A lower bound worked in full for triplet AsH₂⁺ with As–H1 at 2.2 Å, (4e, 4o)

The model geometry, chosen for the triplet, is C2v, with these bond lengths in Å: each As–H 1.51. Angle: H1–As–H2 122°. From there As–H1 is set to 2.2 Å, the pieces moving rigidly. H is the Coulomb Hamiltonian of 4 electrons in the 4 natural orbitals of a ³A″ CASSCF/cc-pVDZ solution, with 15 inner orbitals (11 a′, 4 a″) kept full.

Orbitals (Cs labels; main atomic weights):
1 (a′): σ(As–H1); As 4p 38%, As 4s 31%, H1 1s 23%
2 (a″): As 4pπ
3 (a′): nonbonding; As 4p 50%, H1 1s 33%
4 (a′): σ*(As–H1); As 4p 51%, H1 1s 43%

With E_pq = Σ_σ a†_pσ a_qσ, and leaving out the constant energy of the nuclei and inner orbitals, H = Σ h_pq E_pq + ½ Σ (pq|rs)(E_pq E_rs − δ_qr E_ps). The integrals below, rounded to whole millihartrees (mEh), define this finite model, whose lower bounds say nothing about the continuum. Those not related to them by permutation symmetry are zero.
h₁₁ = −1811, h₂₂ = −1584, h₃₃ = −1598, h₄₄ = −1469, h₁₃ = −61, h₁₄ = 115, h₃₄ = −67
(11|11) = 408, (22|22) = 413, (33|33) = 369, (44|44) = 422, (11|22) = 340, (11|33) = 352, (11|44) = 384, (22|33) = 321, (22|44) = 321, (33|44) = 368
(12|12) = 37, (13|13) = 86, (14|14) = 73, (23|23) = 26, (24|24) = 17, (34|34) = 108
(11|13) = −8, (11|14) = −33, (11|34) = −15, (12|23) = 21, (12|24) = −12, (13|14) = −35, (13|22) = 50, (13|33) = 2, (13|34) = 79, (13|44) = −45, (14|22) = −52, (14|33) = 17, (14|34) = −52, (14|44) = 5, (22|34) = 55, (23|24) = 5, (33|34) = −3, (34|44) = −41

Enclose its lowest triplet energy E by a trial state and a certificate short enough to check.

Energy bounds are rounded outwards (lower ones down, upper ones up), and floors on eigenvalues and the certificate's constant are rounded down. Gaps come from the printed energies.

The determinant Φ with occupations |2110⟩ and parallel open spins has E₀ = 2h₁₁ + h₂₂ + h₃₃ + (11|11) + 2(11|22) + 2(11|33) + (22|33) − (12|12) − (13|13) − (23|23) = −4840. These orthogonal functions have its spin:
E₄₃E₃₁Φ, with squared norm 2 and coupling to Φ h₁₄ + (11|14) + (13|34) + (14|22) + (14|33) = 126
E₄₁²Φ/2, with coupling to Φ (14|14) = 73, lies −2h₁₁ + 2h₄₄ − (11|11) + (44|44) − 2(11|22) − 2(11|33) + 2(22|44) + 2(33|44) + (12|12) + (13|13) − (24|24) − (34|34) = 690 above it
E₄₁E₄₃Φ, with coupling to Φ (14|34) = −52
E₃₁E₄₁Φ, with coupling to Φ (13|14) = −35
On Φ and these, H − E₀ has the lower triangle [0; 126, 868; 73, −61, 690; −52, −106, 70, 552; −35, −29, −56, −79, 508]. The coefficients 1, −0.13, −0.12, 0.09, 0.06 give E ≤ −4840 − 33.464/1.0599 ≤ −4871.57. Full CI, which is numerically exact, gives E ≤ −4876.698, so the correlation energy E₀ − E is 36.698 mEh.

On 4 electrons, H is a sum over pairs of K = (h + h′)/3 + v, where h and h′ act on the pair's two electrons and v is their repulsion. A triplet has on average 2 singlet and 4 triplet pairs. Each costs at least K's lowest eigenvalue for its spin (the D condition). The normalized pair 11 has 2×(−1811)/3 + 408 = −799.3, and 12 has (−1811 − 1584)/3 + 340 ± 37. Here are K's blocks, as rounded lower triangles, each with a floor on its eigenvalues that was proved by exact elimination.
Singlet 11, 13, 14, 22, 33, 34, 44: [−799.3; −40.1, −698.3; 7.5, −72.3, −636.3; 37.0, 29.7, −17.0, −643.0; 86.0, −25.9, 111.7, 26.0, −696.3; −49.5, 134.3, −117.3, 7.1, −35.8, −546.3; 73.0, −73.5, 61.3, 17.0, 108.0, −89.6, −557.3] ≥ −873.1
Singlet 12, 23, 24: [−754.7; 50.7, −713.7; −25.7, 37.7, −679.7] ≥ −803.7
Triplet 12, 23, 24: [−828.7; −8.7, −765.7; 1.7, 27.7, −713.7] ≥ −830.2
Triplet 13, 14, 34: [−870.3; −2.3, −782.3; 23.7, −13.3, −762.3] ≥ −875.3
So E ≥ −2×873.1 − 4×875.3 = −5247.4, a gap of 1010% of the correlation energy.

Holes give the Q condition. The full shell has the Fock elements F₁₁ = −1811 + 408 + 2×340 − 37 + 2×352 − 86 + 2×384 − 73 = 553, F₂₂ = −1584 + 413 + 2×340 − 37 + 2×321 − 26 + 2×321 − 17 = 713, F₃₃ = −1598 + 369 + 2×352 − 86 + 2×321 − 26 + 2×368 − 108 = 633, F₄₄ = −1469 + 422 + 2×384 − 73 + 2×321 − 17 + 2×368 − 108 = 901, F₁₃ = −26, F₁₄ = −50 and F₃₄ = −1, and the energy tr(h + F) = −3662. Its 4 holes have −F for h and the same repulsion, and form 2 singlet and 4 triplet pairs.
Singlet 11, 13, 14, 22, 33, 34, 44: [39.3; 0.9, 42.7; −23.1, −49.7, −27.7; 37.0, 29.7, −17.0, −62.3; 86.0, 15.1, 111.7, 26.0, −53.0; −49.5, 112.7, −88.3, 7.1, −3.8, −35.3; 73.0, −73.5, 30.6, 17.0, 108.0, −57.5, −178.7] ≥ −271.8
Singlet 12, 23, 24: [−45.0; 79.7, −101.7; −47.3, 60.3, −200.0] ≥ −258.5
Triplet 12, 23, 24: [−119.0; −37.7, −153.7; 23.3, 50.3, −234.0] ≥ −267.9
Triplet 13, 14, 34: [−129.3; 20.3, −173.7; 45.3, 15.7, −251.3] ≥ −267.2
So E ≥ −3662 − 2×271.8 − 4×267.9 = −5277.2, a gap of 1091%.

Subtracting squares first does better. Let γ_pq = ⟨E_pq⟩ and Γ_pq,rs = Σ_στ ⟨a†_pσ a†_qτ a_sτ a_rσ⟩ = Γ_qp,sr = Γ_rs,pq in a real state, so that ⟨H⟩ = Σ h_pq γ_pq + ½ Σ (pr|qs) Γ_pq,rs. ‖B‖² is ⟨B†B⟩ summed over any spin components, P†_pq = a†_p↑a†_q↓ + a†_q↑a†_p↓ (one term if p = q), and T†_pq creates a normalized triplet pair.
s₁ = ‖E₁₃ + 0.96E₃₄ + 0.32E₃₁ + 0.29E₄₃‖² = 0.1024γ₁₁ + 1.0841γ₃₃ + 0.9216γ₄₄ + 0.6144γ₁₄ + 1.1024Γ₁₃,₃₁ + 1.0057Γ₃₄,₄₃ + 0.64Γ₁₁,₃₃ + 1.1944Γ₁₃,₃₄ + 2.1056Γ₁₄,₃₃ + 0.5568Γ₃₃,₄₄
s₂ = ‖P†₁₂ + 0.52P†₂₃ − 0.11P†₂₄‖² = 2.565 − γ₁₁ − 1.2825γ₂₂ − 0.2704γ₃₃ − 0.0121γ₄₄ − 1.04γ₁₃ + 0.22γ₁₄ + 0.1144γ₃₄ + Γ₁₂,₁₂ + Γ₁₂,₂₁ + 0.2704Γ₂₃,₂₃ + 0.2704Γ₂₃,₃₂ + 0.0121Γ₂₄,₂₄ + 0.0121Γ₂₄,₄₂ + 1.04Γ₁₂,₂₃ − 0.22Γ₁₂,₂₄ + 1.04Γ₁₂,₃₂ − 0.22Γ₁₂,₄₂ − 0.1144Γ₂₃,₂₄ − 0.1144Γ₂₃,₄₂
s₃ = ‖P†₁₁ − 0.47P†₁₃ + 0.27P†₄₄ − 0.19P†₃₄‖² = 1.5869 − 1.2209γ₁₁ − 0.257γ₃₃ − 0.109γ₄₄ + 0.94γ₁₃ − 0.1786γ₁₄ + 0.1026γ₃₄ + 0.5Γ₁₁,₁₁ + 0.2209Γ₁₃,₁₃ + 0.2209Γ₁₃,₃₁ + 0.0361Γ₃₄,₃₄ + 0.0361Γ₃₄,₄₃ + 0.03645Γ₄₄,₄₄ − 0.94Γ₁₁,₁₃ − 0.38Γ₁₁,₃₄ + 0.27Γ₁₁,₄₄ + 0.1786Γ₁₃,₃₄ + 0.1786Γ₁₃,₄₃ − 0.2538Γ₁₃,₄₄ − 0.1026Γ₃₄,₄₄
s₄ = ‖P†₃₃ + 0.69P†₁₁‖² = 1.4761 − 0.4761γ₁₁ − γ₃₃ + 0.23805Γ₁₁,₁₁ + 0.5Γ₃₃,₃₃ + 0.69Γ₁₁,₃₃
s₅ = ‖P†₁₄ − 0.9P†₁₃ − 0.32P†₃₄‖² = 3.8248 − 1.81γ₁₁ − 0.9124γ₃₃ − 1.1024γ₄₄ + 0.64γ₁₃ − 0.576γ₁₄ + 1.8γ₃₄ + 0.81Γ₁₃,₁₃ + 0.81Γ₁₃,₃₁ + Γ₁₄,₁₄ + Γ₁₄,₄₁ + 0.1024Γ₃₄,₃₄ + 0.1024Γ₃₄,₄₃ − 1.8Γ₁₃,₁₄ + 0.576Γ₁₃,₃₄ − 1.8Γ₁₃,₄₁ + 0.576Γ₁₃,₄₃ − 0.64Γ₁₄,₃₄ − 0.64Γ₁₄,₄₃
s₆ = ‖T†₁₄ − 0.83T†₁₃ − 0.09T†₃₄‖² = 5.091 − 2.53335γ₁₁ − 1.0455γ₃₃ − 1.51215γ₄₄ + 0.27γ₁₃ + 0.2241γ₁₄ + 2.49γ₃₄ + 0.34445Γ₁₃,₁₃ − 0.34445Γ₁₃,₃₁ + 0.5Γ₁₄,₁₄ − 0.5Γ₁₄,₄₁ + 0.00405Γ₃₄,₃₄ − 0.00405Γ₃₄,₄₃ − 0.83Γ₁₃,₁₄ + 0.0747Γ₁₃,₃₄ + 0.83Γ₁₃,₄₁ − 0.0747Γ₁₃,₄₃ − 0.09Γ₁₄,₃₄ + 0.09Γ₁₄,₄₃
s₇ = ‖P†₁₁ + 0.68P†₂₂ + 0.51P†₁₃‖² = 1.9826 − 1.2601γ₁₁ − 0.4624γ₂₂ − 0.2601γ₃₃ − 1.02γ₁₃ + 0.5Γ₁₁,₁₁ + 0.2601Γ₁₃,₁₃ + 0.2601Γ₁₃,₃₁ + 0.2312Γ₂₂,₂₂ + 1.02Γ₁₁,₁₃ + 0.68Γ₁₁,₂₂ + 0.6936Γ₁₃,₂₂
s₈ = ‖E₃₂ − 0.27E₁₂ − 0.11E₄₂‖² = 1.085γ₂₂ + 0.0729Γ₁₂,₂₁ + Γ₂₃,₃₂ + 0.0121Γ₂₄,₄₂ − 0.54Γ₁₂,₂₃ + 0.0594Γ₁₂,₂₄ − 0.22Γ₂₃,₄₂
s₉ = ‖P†₁₃ + 0.54P†₁₁ + 0.4P†₃₄ + 0.03P†₄₄‖² = 2.6125 − 1.2916γ₁₁ − 1.16γ₃₃ − 0.1609γ₄₄ − 1.08γ₁₃ − 0.8γ₁₄ − 0.024γ₃₄ + 0.1458Γ₁₁,₁₁ + Γ₁₃,₁₃ + Γ₁₃,₃₁ + 0.16Γ₃₄,₃₄ + 0.16Γ₃₄,₄₃ + 0.00045Γ₄₄,₄₄ + 1.08Γ₁₁,₁₃ + 0.432Γ₁₁,₃₄ + 0.0162Γ₁₁,₄₄ + 0.8Γ₁₃,₃₄ + 0.8Γ₁₃,₄₃ + 0.06Γ₁₃,₄₄ + 0.024Γ₃₄,₄₄

In ⟨H⟩ − 32s₁ − 56.1s₂ − 103s₃ − 63.2s₄ − 30s₅ − 31.7s₆ − 37.4s₇ − 23s₈ − 12s₉, these coefficients change:
constant: −2.565×56.1 − 1.5869×103 − 1.4761×63.2 − 3.8248×30 − 5.091×31.7 − 1.9826×37.4 − 2.6125×12 ≥ −782.27
γ₁₁: −1811 − 0.1024×32 + 56.1 + 1.2209×103 + 0.4761×63.2 + 1.81×30 + 2.53335×31.7 + 1.2601×37.4 + 1.2916×12 ≈ −1405.1
γ₂₂: −1584 + 1.2825×56.1 + 0.4624×37.4 − 1.085×23 ≈ −1519.71
γ₃₃: −1598 − 1.0841×32 + 0.2704×56.1 + 0.257×103 + 63.2 + 0.9124×30 + 1.0455×31.7 + 0.2601×37.4 + 1.16×12 ≈ −1443.69
γ₄₄: −1469 − 0.9216×32 + 0.0121×56.1 + 0.109×103 + 1.1024×30 + 1.51215×31.7 + 0.1609×12 ≈ −1403.65
γ₁₃: −122 + 1.04×56.1 − 0.94×103 − 0.64×30 − 0.27×31.7 + 1.02×37.4 + 1.08×12 ≈ −137.13
γ₁₄: 230 − 0.6144×32 − 0.22×56.1 + 0.1786×103 + 0.576×30 − 0.2241×31.7 + 0.8×12 ≈ 236.17
γ₃₄: −134 − 0.1144×56.1 − 0.1026×103 − 1.8×30 − 2.49×31.7 + 0.024×12 ≈ −283.63
Γ₁₁,₁₁: 204 − 0.5×103 − 0.23805×63.2 − 0.5×37.4 − 0.1458×12 ≈ 117.01
Γ₁₂,₁₂: 340 − 56.1 = 283.9
Γ₁₂,₂₁: 37 − 56.1 − 0.0729×23 ≈ −20.78
Γ₁₃,₁₃: 352 − 0.2209×103 − 0.81×30 − 0.34445×31.7 − 0.2601×37.4 − 12 ≈ 272.3
Γ₁₃,₃₁: 86 − 1.1024×32 − 0.2209×103 − 0.81×30 + 0.34445×31.7 − 0.2601×37.4 − 12 ≈ −7.14
Γ₁₄,₁₄: 384 − 30 − 0.5×31.7 = 338.15
Γ₁₄,₄₁: 73 − 30 + 0.5×31.7 = 58.85
Γ₂₂,₂₂: 206.5 − 0.2312×37.4 ≈ 197.85
Γ₂₃,₂₃: 321 − 0.2704×56.1 ≈ 305.83
Γ₂₃,₃₂: 26 − 0.2704×56.1 − 23 ≈ −12.17
Γ₂₄,₂₄: 321 − 0.0121×56.1 ≈ 320.32
Γ₂₄,₄₂: 17 − 0.0121×56.1 − 0.0121×23 ≈ 16.04
Γ₃₃,₃₃: 184.5 − 0.5×63.2 = 152.9
Γ₃₄,₃₄: 368 − 0.0361×103 − 0.1024×30 − 0.00405×31.7 − 0.16×12 ≈ 359.16
Γ₃₄,₄₃: 108 − 1.0057×32 − 0.0361×103 − 0.1024×30 + 0.00405×31.7 − 0.16×12 ≈ 67.24
Γ₄₄,₄₄: 211 − 0.03645×103 − 0.00045×12 ≈ 207.24
Γ₁₁,₁₃: −16 + 0.94×103 − 1.02×37.4 − 1.08×12 ≈ 29.71
Γ₁₁,₂₂: 37 − 0.68×37.4 ≈ 11.57
Γ₁₁,₃₃: 86 − 0.64×32 − 0.69×63.2 ≈ 21.91
Γ₁₁,₃₄: −70 + 0.38×103 − 0.432×12 ≈ −36.04
Γ₁₁,₄₄: 73 − 0.27×103 − 0.0162×12 ≈ 45
Γ₁₂,₂₃: 42 − 1.04×56.1 + 0.54×23 ≈ −3.92
Γ₁₂,₂₄: −24 + 0.22×56.1 − 0.0594×23 ≈ −13.02
Γ₁₂,₃₂: 100 − 1.04×56.1 ≈ 41.66
Γ₁₂,₄₂: −104 + 0.22×56.1 ≈ −91.66
Γ₁₃,₁₄: −30 + 1.8×30 + 0.83×31.7 ≈ 50.31
Γ₁₃,₂₂: 42 − 0.6936×37.4 ≈ 16.06
Γ₁₃,₃₄: 158 − 1.1944×32 − 0.1786×103 − 0.576×30 − 0.0747×31.7 − 0.8×12 ≈ 72.14
Γ₁₃,₄₁: −70 + 1.8×30 − 0.83×31.7 ≈ −42.31
Γ₁₃,₄₃: 34 − 0.1786×103 − 0.576×30 + 0.0747×31.7 − 0.8×12 ≈ −8.91
Γ₁₃,₄₄: −104 + 0.2538×103 − 0.06×12 ≈ −78.58
Γ₁₄,₃₃: 158 − 2.1056×32 ≈ 90.62
Γ₁₄,₃₄: −90 + 0.64×30 + 0.09×31.7 ≈ −67.95
Γ₁₄,₄₃: −104 + 0.64×30 − 0.09×31.7 ≈ −87.65
Γ₂₃,₂₄: 110 + 0.1144×56.1 ≈ 116.42
Γ₂₃,₄₂: 10 + 0.1144×56.1 + 0.22×23 ≈ 21.48
Γ₃₃,₄₄: 108 − 0.5568×32 ≈ 90.18
Γ₃₄,₄₄: −82 + 0.1026×103 − 0.024×12 ≈ −71.72
Sharing each, unrounded, among its equal moments gives new integrals, and a new K.
Singlet 11, 13, 14, 22, 33, 34, 44: [−702.72; −11.31, −684.43; 9.00, −43.27, −539.25; 11.57, 11.36, −16.97, −617.44; 21.91, −29.49, 64.08, 26.00, −656.66; −25.49, 70.98, −100.65, 7.07, −71.10, −522.72; 45.00, −55.56, 62.74, 17.00, 90.18, −117.57, −521.28] ≥ −714.05
Singlet 12, 23, 24: [−711.81; −3.99, −694.14; −12.98, 21.68, −638.09] ≥ −714.04
Triplet 12, 23, 24: [−670.26; 0.06, −669.80; −0.04, 0.20, −670.18] ≥ −670.33
Triplet 13, 14, 34: [−670.16; −0.96, −656.95; 1.16, −13.00, −657.19] ≥ −670.34
So E ≥ −782.27 − 2×714.05 − 4×670.34 = −4891.73, a gap of 41%, and with the short trial state −4891.73 ≤ E ≤ −4871.57.

What each square buys, with the weights optimized afresh each time:
square | E ≥ with those up to it | E ≥ with all but it
s₁ | −5048.9 | −4942.1
s₂ | −5011.8 | −4968.0
s₃ | −4982.8 | −4979.5
s₄ | −4974.9 | −4955.4
s₅ | −4956.1 | −4930.9
s₆ | −4922.0 | −4922.0
s₇ | −4916.7 | −4913.6
s₈ | −4896.8 | −4914.7
s₉ | −4890.7 | −4896.8

A semidefinite program over all squares of aa, a†a† and a†a (DQG) certifies −4881.81 (a gap of 14%, in 0.03 s). Adding T1 and T2′, the sums of two squares of cubic operators whose three-electron terms cancel, gives −4876.700 (within 0.002 mEh).